Testing 15 moments of four fermion modes

The c are fermion operators, and n = c†c. Does any state have these means?
  (a) ⟨n₁⟩ = 0.42, ⟨n₂⟩ = 0.82, ⟨n₄⟩ = 0.48, ⟨n₁n₂⟩ = 0.32, ⟨n₁n₃⟩ = 0.02, ⟨n₂n₃⟩ = 0.18, ⟨n₃n₄⟩ = 0.08, ⟨c†₁c₂⟩ = 0.32, ⟨c†₁c₄⟩ = −0.36, ⟨c†₂c₄⟩ = 0.04, ⟨n₁c†₂c₃⟩ = 0.08, ⟨n₃c†₁c₂⟩ = 0.06, ⟨n₃c†₁c₄⟩ = −0.04, ⟨n₃c†₂c₄⟩ = −0.12, ⟨c†₁c†₃c₄c₂⟩ = 0.08
  (b) ⟨n₁⟩ = 0.5, ⟨n₂⟩ = 1, ⟨n₄⟩ = 0.85, ⟨n₁n₂⟩ = 0.45, ⟨n₁n₃⟩ = 0, ⟨n₂n₃⟩ = 0.1, ⟨n₃n₄⟩ = 0.05, ⟨c†₁c₂⟩ = −0.05, ⟨c†₁c₄⟩ = −0.45, ⟨c†₂c₄⟩ = 0.15, ⟨n₁c†₂c₃⟩ = −0.1, ⟨n₃c†₁c₂⟩ = −0.1, ⟨n₃c†₁c₄⟩ = 0, ⟨n₃c†₂c₄⟩ = 0.2, ⟨c†₁c†₃c₄c₂⟩ = 0.1
  (c) ⟨n₁⟩ = 0.46, ⟨n₂⟩ = 0.84, ⟨n₄⟩ = 0.54, ⟨n₁n₂⟩ = 0.34, ⟨n₁n₃⟩ = 0.16, ⟨n₂n₃⟩ = 0.76, ⟨n₃n₄⟩ = 0.04, ⟨c†₁c₂⟩ = 0.44, ⟨c†₁c₄⟩ = 0.16, ⟨c†₂c₄⟩ = −0.06, ⟨n₁c†₂c₃⟩ = −0.12, ⟨n₃c†₁c₂⟩ = 0.46, ⟨n₃c†₁c₄⟩ = 0.12, ⟨n₃c†₂c₄⟩ = −0.18, ⟨c†₁c†₃c₄c₂⟩ = 0.22
  (d) ⟨n₁⟩ = 0.3, ⟨n₂⟩ = 0.55, ⟨n₄⟩ = 0.45, ⟨n₁n₂⟩ = 0.05, ⟨n₁n₃⟩ = 0.05, ⟨n₂n₃⟩ = 0.45, ⟨n₃n₄⟩ = 0.2, ⟨c†₁c₂⟩ = 0.05, ⟨c†₁c₄⟩ = 0.05, ⟨c†₂c₄⟩ = 0.2, ⟨n₁c†₂c₃⟩ = −0.05, ⟨n₃c†₁c₂⟩ = 0.15, ⟨n₃c†₁c₄⟩ = 0.1, ⟨n₃c†₂c₄⟩ = 0.3, ⟨c†₁c†₃c₄c₂⟩ = −0.05

(a) For A = x₁·c†₂c₁ + x₂·c†₃c₁ + x₃·c†₃c₂ + x₄·c†₃c₄ with real x, every state has ⟨A†A⟩ = xᵀMx ≥ 0 (the G condition). Here Mᵢⱼ is the real part of ⟨Oᵢ†Oⱼ⟩, for the operators O in A. The given means are real, so the adjoint of each operator has the same mean:
  M₁₁ = ⟨n₁⟩ − ⟨n₁n₂⟩; M₁₂ = −⟨n₁c†₂c₃⟩; M₁₃ = 0; M₁₄ = ⟨c†₁c†₃c₄c₂⟩
  M₂₂ = ⟨n₁⟩ − ⟨n₁n₃⟩; M₂₃ = ⟨c†₁c₂⟩ − ⟨n₃c†₁c₂⟩; M₂₄ = ⟨c†₁c₄⟩ − ⟨n₃c†₁c₄⟩
  M₃₃ = ⟨n₂⟩ − ⟨n₂n₃⟩; M₃₄ = ⟨c†₂c₄⟩ − ⟨n₃c†₂c₄⟩
  M₄₄ = ⟨n₄⟩ − ⟨n₃n₄⟩
With the given numbers, M = [[0.1, −0.08, 0, 0.08], [−0.08, 0.4, 0.26, −0.32], [0, 0.26, 0.64, 0.16], [0.08, −0.32, 0.16, 0.4]]. No principal 2 × 2 minor is negative. Completing squares,
  50xᵀMx = (1/5)(5x₁ − 4x₂ + 4x₄)² + (4/105)(−16x₂ + 10x₃ + 21x₄)² + (1/3108)(148x₂ + 401x₃)² − (3485/148)x₃².

The squared forms are independent, so a negative coefficient makes xᵀMx negative for some x, and no state has these means. For example, A = c†₃c₁ − c†₃c₂ + c†₃c₄ demands ⟨n₁⟩ + ⟨n₂⟩ + ⟨n₄⟩ − 2⟨c†₁c₂⟩ + 2⟨c†₁c₄⟩ − 2⟨c†₂c₄⟩ − ⟨n₁n₃⟩ − ⟨n₂n₃⟩ − ⟨n₃n₄⟩ + 2⟨n₃c†₁c₂⟩ − 2⟨n₃c†₁c₄⟩ + 2⟨n₃c†₂c₄⟩ ≥ 0, but 0.42 + 0.82 + 0.48 − 2·0.32 + 2·(−0.36) − 2·0.04 − 0.02 − 0.18 − 0.08 + 2·0.06 − 2·(−0.04) + 2·(−0.12) = −0.04.

(b) With the given numbers, M = [[0.05, 0.1, 0, 0.1], [0.1, 0.5, 0.05, −0.45], [0, 0.05, 0.9, −0.05], [0.1, −0.45, −0.05, 0.8]]. Completing squares,
  20xᵀMx = (x₁ + 2x₂ + 2x₄)² + (1/6)(6x₂ + x₃ − 13x₄)² + (1/642)(107x₃ + 7x₄)² − (1738/107)x₄².

No state has these means: A = 2c†₂c₁ − c†₃c₁ − c†₃c₄ demands 5⟨n₁⟩ + ⟨n₄⟩ + 2⟨c†₁c₄⟩ − 4⟨n₁n₂⟩ − ⟨n₁n₃⟩ − ⟨n₃n₄⟩ + 4⟨n₁c†₂c₃⟩ − 2⟨n₃c†₁c₄⟩ − 4⟨c†₁c†₃c₄c₂⟩ ≥ 0, but 5·0.5 + 0.85 + 2·(−0.45) − 4·0.45 − 0.05 + 4·(−0.1) − 4·0.1 = −0.2.

(c) With the given numbers, M = [[0.12, 0.12, 0, 0.22], [0.12, 0.3, −0.02, 0.04], [0, −0.02, 0.08, 0.12], [0.22, 0.04, 0.12, 0.5]]. Completing squares,
  50xᵀMx = (1/4)(−x₂ + 4x₃ + 6x₄)² + (1/6)(6x₁ + 6x₂ + 11x₄)² + (5/28)(7x₂ − 6x₄)² − (445/42)x₄².

No state has these means: A = 2c†₂c₁ + c†₃c₂ − c†₃c₄ demands 4⟨n₁⟩ + ⟨n₂⟩ + ⟨n₄⟩ − 2⟨c†₂c₄⟩ − 4⟨n₁n₂⟩ − ⟨n₂n₃⟩ − ⟨n₃n₄⟩ + 2⟨n₃c†₂c₄⟩ − 4⟨c†₁c†₃c₄c₂⟩ ≥ 0, but 4·0.46 + 0.84 + 0.54 − 2·(−0.06) − 4·0.34 − 0.76 − 0.04 + 2·(−0.18) − 4·0.22 = −0.06.

(d) With the given numbers, M = [[0.25, 0.05, 0, −0.05], [0.05, 0.25, −0.1, −0.05], [0, −0.1, 0.1, −0.1], [−0.05, −0.05, −0.1, 0.25]]. Completing squares,
  20xᵀMx = 2(−x₂ + x₃ − x₄)² + (1/3)(x₁ + 3x₂ − 3x₄)² + (14/3)x₁².

No square has a negative coefficient, which proves nothing by itself. But the means are those of −|1100⟩ + |1010⟩ + 2|1001⟩ + 3|0110⟩ − |0101⟩ − 2|0011⟩ (created in the order of the modes), of squared norm 20.